Ground state of 24 particles with the Yukawa repulsion exp(−2r)/r on a spherical cap

24 identical classical particles lie on the part z ≥ −1/2 of the sphere ρ² + z² = 1 (ρ is the distance from the z axis). Each of the 276 pairs adds v = exp(−2r)/r, with r the straight-line distance. Enclose the lowest energy E₀ over all configurations.

Bounds are rounded outwards (lower ones down, upper ones up). Gaps come from the printed bounds, and shares of the gap are rounded so that they add up.

The tangent in r² at r = 1.44 gives v ≥ 0.1146 − 0.036471r² (rounded outwards). All points lie in a ball of squared radius 1, so Σ_pairs r² ≤ 576, and E₀ ≥ 10.6. A regular 24-gon at ρ = 1 has the distances 0.261, 0.518, 0.765, 1, 1.218, 1.414, 1.587, 1.732, 1.848, 1.932, 1.983, 2. Unrounded, they give v = 2.273, 0.6861, 0.2827, 0.1353, 0.07194, 0.04179, 0.02638, 0.01807, 0.01344, 0.01087, 0.009558, 0.009158, so E₀ ≤ 85.8.

The best of 600 numerical descents (point group Cs), with its particles grouped by place on the meridian, and with distances and energies from the unrounded positions:
particles | ρ | z | azimuths φ (°) | nearest r | Σv within
1 | 0.021 | 1 | 341 | 0.742 | 0
6 | 0.69 to 0.73 | 0.69 to 0.73 | 39 100 161 222 282 341 | 0.67 to 0.7 | 2.7204
8 | 0.988 | 0.14 to 0.16 | 6 52 95 138 183 226 269 316 | 0.67 to 0.71 | 2.8556
9 | 0.866 | −0.5 | 0 39 80 120 161 201 242 282 321 | 0.57 to 0.6 | 5.9962
Pairs between rows add 1.7793 (1 with 2), 0.4542 (1 with 3), 0.1628 (1 with 4), 5.7574 (2 with 3), 1.6461 (2 with 4), 7.1591 (3 with 4). The total, verified and rounded up, gives E₀ ≤ 28.532.

Let K(x, x′) = Σ_m K_m(s, s′) cos m(φ − φ′), s being the place on the meridian. If each K_m is a positive semidefinite form in a few functions of s, then Σ_ij K, with i = j included, is a sum of squares. Subtracting it and sharing the one-body terms among the pairs gives E₀ ≥ 276 min [v − 2K(x, x′) + W(x) + W(x′)] with W = −K(x, x)/23. With functions adapted to the trial configuration above, a semidefinite program picks K at sampled positions, and the minimum is then bounded rigorously on small cells that cover all positions. Its dual, the relaxed optimum, is a pair distribution that no configuration need have. The table gives its (uncertified) particle count and mean z in zones cut midway between the rows above. Gaps are relative to 24a|v′(a)| = 22.2, with a = 0.666 the median nearest distance.
functions for m = 0, 1, … | relaxed optimum | lower bound | gap | seconds
4 2 2 1 | 0.59 at 0.94, 5.02 at 0.82, 7.55 at 0.21, 10.84 at −0.5 | 19.07 | 43% | 7.1
5 4 3 2 1 1 | 1.31 at 0.98, 5.18 at 0.64, 6.65 at 0.26, 10.86 at −0.5 | 24.70 | 17% | 7.8
7 5 5 4 4 3 2 1 | 0.85 at 0.98, 6.04 at 0.71, 8.07 at 0.16, 9.04 at −0.5 | 28.110 | 1.9% | 9.1
10 8 7 7 6 5 5 4 3 2 2 1 | 1.01 at 1, 5.93 at 0.72, 8.47 at 0.14, 8.59 at −0.5 | 28.392 | 0.63% | 17
12 11 10 9 9 8 7 7 6 5 5 4 3 2 1 | 1 at 1, 5.99 at 0.72, 8.46 at 0.14, 8.55 at −0.5 | 28.409 | 0.55% | 28

A harmonic costs nothing on a thin ring where its own sum vanishes. On the trial's largest row, the unrounded angles give Σ_ij cos m(φ − φ′) = 0.01, 0.004, 2×10⁻⁶, 0.0002, 0.0002, 0.0003, 0.03, 0.63, 79.35, 0.87, 0.15, 0.0007, 0.002, 0.002 for m = 1 to 14. Of the best kernel's gap of 0.123 (with shares from unrounded values), 50% is the trial's Σ_ij K, led by m = 0 (20%), m = 8 (14%), m = 9 (4%) and m = 1 (4%). Passing from sampled positions to whole cells loses 18%, and the rest is pairs above the minimum.

The number n of particles with z > cos(9π/16) ≈ −0.195 is 15 in the trial and 15.45 in the best kernel's relaxed optimum. Once n is fixed, pairs with two, one or no particles there can have separate minima. For n = 15 a new kernel gives 105 × 0.095713 + 135 × 0.107019 + 36 × 0.109916 ≥ 28.454. One more kernel is made for n = 0 to 14 together and one for n = 16 to 24 together (94 s in all), and each n takes the best bound from any kernel, the earlier ones included:
n | E, at least
0 to 12 | 29.140
13 | 28.917
14 | 28.680
15 | 28.454
16 | 28.489
17 | 28.722
18 to 24 | 28.937
Bounds above 28.532 rule out all but n = 15 and 16 for a ground state. In all, 28.454 ≤ E₀ ≤ 28.532, a gap of 0.35% against the tangent's 81%.